A moment bootstrap for the Hubbard model of poly(o-phenylene)

An infinite chain of C6H4 units is modelled by one π orbital on each of the sites A, B, C, D, E, F (carbon). Each cell's bonds, with the far end's cell offset in brackets, are of five types:
  α: A–B, with t = 2.4
  β: A–F, B–C, with t = 2.4
  γ: C–D, E–F, with t = 2.4
  δ: D–E, with t = 2.4
  ζ: B–A(1), with t = 2.2
Coordination numbers are 3 for A and B, and 2 for C, D, E and F.

  H = −Σ_bonds t T_ij + Σ_sites (U/2) q_i²,

with T_ij = Σ_σ (c†_iσ c_jσ + h.c.) and q_i = n_i − 1. Here U = 6. Energies are in eV. There is n = 1 electron per site, and e is the ground-state energy per site. Which families of operators raise the lower bound on e most?

Bounds on e are rounded outwards (lower ones down, upper ones up). Gaps and percentages come from the rounded bounds.

For any operators O_a, the matrix ⟨O_a† O_b⟩ is positive semidefinite. The expectation values (moments) of a ground state averaged over the symmetries of H, particle–hole included, obey this. So the least energy of all symmetric moments that do, and that have the given density, is a lower bound, which a sum of squares certifies. Sites are named by position, so B1 is site B of cell 1. The equations of motion
  [c↑(A1), H] = −2.2 c↑(B0) + 6(n↓(A1) − ½) c↑(A1) − 2.4 [c↑(B1) + c↑(F1)],
  [c↑(C0), H] = −2.4 [c↑(B0) + c↑(D0)] + 6(n↓(C0) − ½) c↑(C0),
  [c↑(D0), H] = −2.4 [c↑(C0) + c↑(E0)] + 6(n↓(D0) − ½) c↑(D0)
suggest which O to try.

Positive density matrices on single bonds, kept throughout, give e ≥ −4.2331. At that optimum the amplitudes g = ⟨c†_i↑ c_j↑⟩ around site A have Σg² = 3 × 0.4826² ≈ 0.699, above Pauli's limit ⟨n↑⟩(1 − ⟨n↑⟩) = 0.500 × 0.500 ≈ 0.250. Operators are taken from windows: those of radius 0 to 4, counted in bonds, around the site D0 hold 1, 3, 5, 7 and 10 sites. Taking as O every c_i and c†_i in the largest window gives −2.9987. That optimum has Σg² = 0.284² + 0.303² + 0.229² ≈ 0.225. The site is empty, spin up, spin down or doubly occupied with probabilities 0.0524, 0.4476, 0.4476 and 0.0524, for which Cauchy–Schwarz allows 0.4476(√0.0524 + √0.0524)² ≈ 0.094, so no state has these moments. Adding b_iσ = (2n_i,−σ − 1)c_iσ gives −2.2246. With windows of radius 0, 1, 2, 3 and 4 this bound is −4.2331, −3.6465, −3.1221, −2.2721 and −2.2246.

Upper bounds come from trial states. Uncorrelated sites, filled at random so as to minimize just the on-site terms, have energy 0. A Hartree–Fock state (local spins up to 0.18, hardly any net spin) gives e ≤ −1.8409. Matrix-product states of bond dimension 16, 40 and 100 give e ≤ −2.0304, −2.0720 and −2.0747. A gap is the distance from a lower bound to −2.0747, relative to the energy 2.0747 gained over the uncorrelated sites.

Each round now tries every remaining family and keeps the best. One-site operators fill the window of radius 4, and the others that of radius 3, which has 7 bonds. Here a pair i, j is a bond; l is two bonds from i; ñ_i = n_i − 1; S is the spin. Adjoints and all spin components are included. The 3-site ρ is the density matrix of the sites A0 E0 F0, C0 D0 E0, A0 B0 C0, B0 C0 A1 and A0 B0 A1. A ground state also has ⟨[H, O]⟩ = 0, which is tried for number-conserving O of low degree whose equation needs no new moments. Each entry is the rise of the rounded lower bound, in percent of the distance 0.1499 from −2.2246 to the upper bound, and 0 stands for anything under 0.05.
family | new moments at first | round 1 | round 2 | round 3 | round 4 | round 5 | round 6
{n_i, n_i², S_i, c†_i c_j} | 157 | 0 | 0 | 0 | 0 | 0.1 | 0.1
{c_i c_i, c_i c_j} | 52 | 0 | 0 | 0 | 0 | 0 | 0.3
ñ_i c_j | 101 | 15.6 | 0.7 | 0.5 | 0.8 | 1.1 | 5.1
S_i c_j | 120 | 39.0 | kept | kept | kept | kept | kept
c†_i c_j c_j | 96 | 5.3 | 0.5 | 0.5 | 1.3 | 1.7 | kept
S_i S_j | 40 | 0 | 0 | 0 | 0 | 0 | 0
ñ_i ñ_j | 20 | 0 | 0 | 0 | 0 | 0 | 0
S_i b_j | 120 | 20.0 | 9.0 | kept | kept | kept | kept
c†_i c_l | 93 | 0 | 0 | 0 | 0 | 0 | 0
3-site ρ | 190 | 7.7 | 0.3 | 1.5 | kept | kept | kept
⟨[H, O]⟩ = 0 | 0 | 0.4 | 0.8 | 1.1 | 2.0 | kept | kept
Once c†_i c_j c_j is in, the gain from ñ_i c_j grows from 1.1% to 5.1%. Once S_i b_j is in, the gain from 3-site ρ grows from 0.3% to 1.5%. Most of what ñ_i c_j offered in round 1 is also supplied by S_i c_j.

In the ladder each row adds to those above it. The last columns are some uncertified means at one optimum. Sums and limits use their unrounded values.
added | moments | largest matrix | seconds for this solve alone | lower bound | gap | T_ij on α | T_ij on β | T_ij on γ | T_ij on δ | T_ij on ζ | Σg² | its Cauchy–Schwarz limit
bonds only | 33 | 4 | <0.1 | −4.2331 | 104% | 1.930 | 1.930 | 1.930 | 1.930 | 1.930 | 0.699 | 0.233
c_i | 43 | 10 | <0.1 | −2.9987 | 45% | 1.137 | 1.214 | 1.328 | 1.328 | 0.918 | 0.225 | 0.094
b_i | 77 | 20 | <0.1 | −2.2246 | 7.2% | 1.028 | 1.117 | 1.226 | 1.156 | 0.843 | 0.188 | 0.211
S_i c_j | 197 | 34 | 0.1 | −2.1662 | 4.4% | 1.038 | 1.128 | 1.250 | 1.150 | 0.860 | 0.193 | 0.221
S_i b_j | 375 | 48 | 0.3 | −2.1527 | 3.8% | 1.043 | 1.132 | 1.251 | 1.155 | 0.859 | 0.194 | 0.223
3-site ρ | 515 | 48 | 0.6 | −2.1504 | 3.6% | 1.048 | 1.130 | 1.256 | 1.154 | 0.855 | 0.194 | 0.223
⟨[H, O]⟩ = 0 | 515 | 48 | 0.7 | −2.1474 | 3.5% | 1.032 | 1.101 | 1.265 | 1.155 | 0.894 | 0.192 | 0.223
c†_i c_j c_j | 654 | 62 | 0.9 | −2.1449 | 3.4% | 1.039 | 1.102 | 1.269 | 1.157 | 0.893 | 0.193 | 0.224
ñ_i c_j | 827 | 76 | 1 | −2.1372 | 3.0% | 1.055 | 1.104 | 1.276 | 1.157 | 0.877 | 0.194 | 0.226
all the others at once | 1231 | 76 | 3 | −2.1314 | 2.7% | 1.064 | 1.094 | 1.277 | 1.147 | 0.881 | 0.194 | 0.227
A spin with three neighbours has Σ_j S_i·S_j ≥ −1.25. In the row 'b_i', site A holds a spin with probability 0.698, which allows −0.873, yet the sum is −1.055. The later rows respect this to 0.01 at that site.

From the bound −2.1372 after round 6, leaving out c_i costs 0.1200; b_i costs 0.0705; S_i c_j costs 0.0263; c†_i c_j c_j costs 0.0086; ⟨[H, O]⟩ = 0 costs 0.0080; ñ_i c_j costs 0.0077; S_i b_j costs 0.0046; 3-site ρ costs 0.0030.

The gap 0.0567 of the best bound splits among the terms of H by the difference of their uncertified means:
term | coefficient per site | mean in the bound | in the best trial state | part of the gap
q_i² on A and B | 1 | 0.3472 | 0.3530 | 0.006
q_i² on C and F | 1 | 0.3106 | 0.3275 | 0.017
q_i² on D and E | 1 | 0.3151 | 0.3273 | 0.012
T_ij on α bonds | −0.4 | 1.0640 | 1.1049 | −0.016
T_ij on β bonds | −0.8 | 1.0944 | 1.1683 | −0.059
T_ij on γ bonds | −0.8 | 1.2766 | 1.2324 | 0.035
T_ij on δ bonds | −0.4 | 1.1472 | 1.2017 | −0.022
T_ij on ζ bonds | −11/30 | 0.8808 | 0.6526 | 0.084

Result: −2.1314 ≤ e ≤ −2.0747 eV, a gap of 2.7%. The best mean-field energy found, −1.8409, is too high by 0.2338 to 0.2905.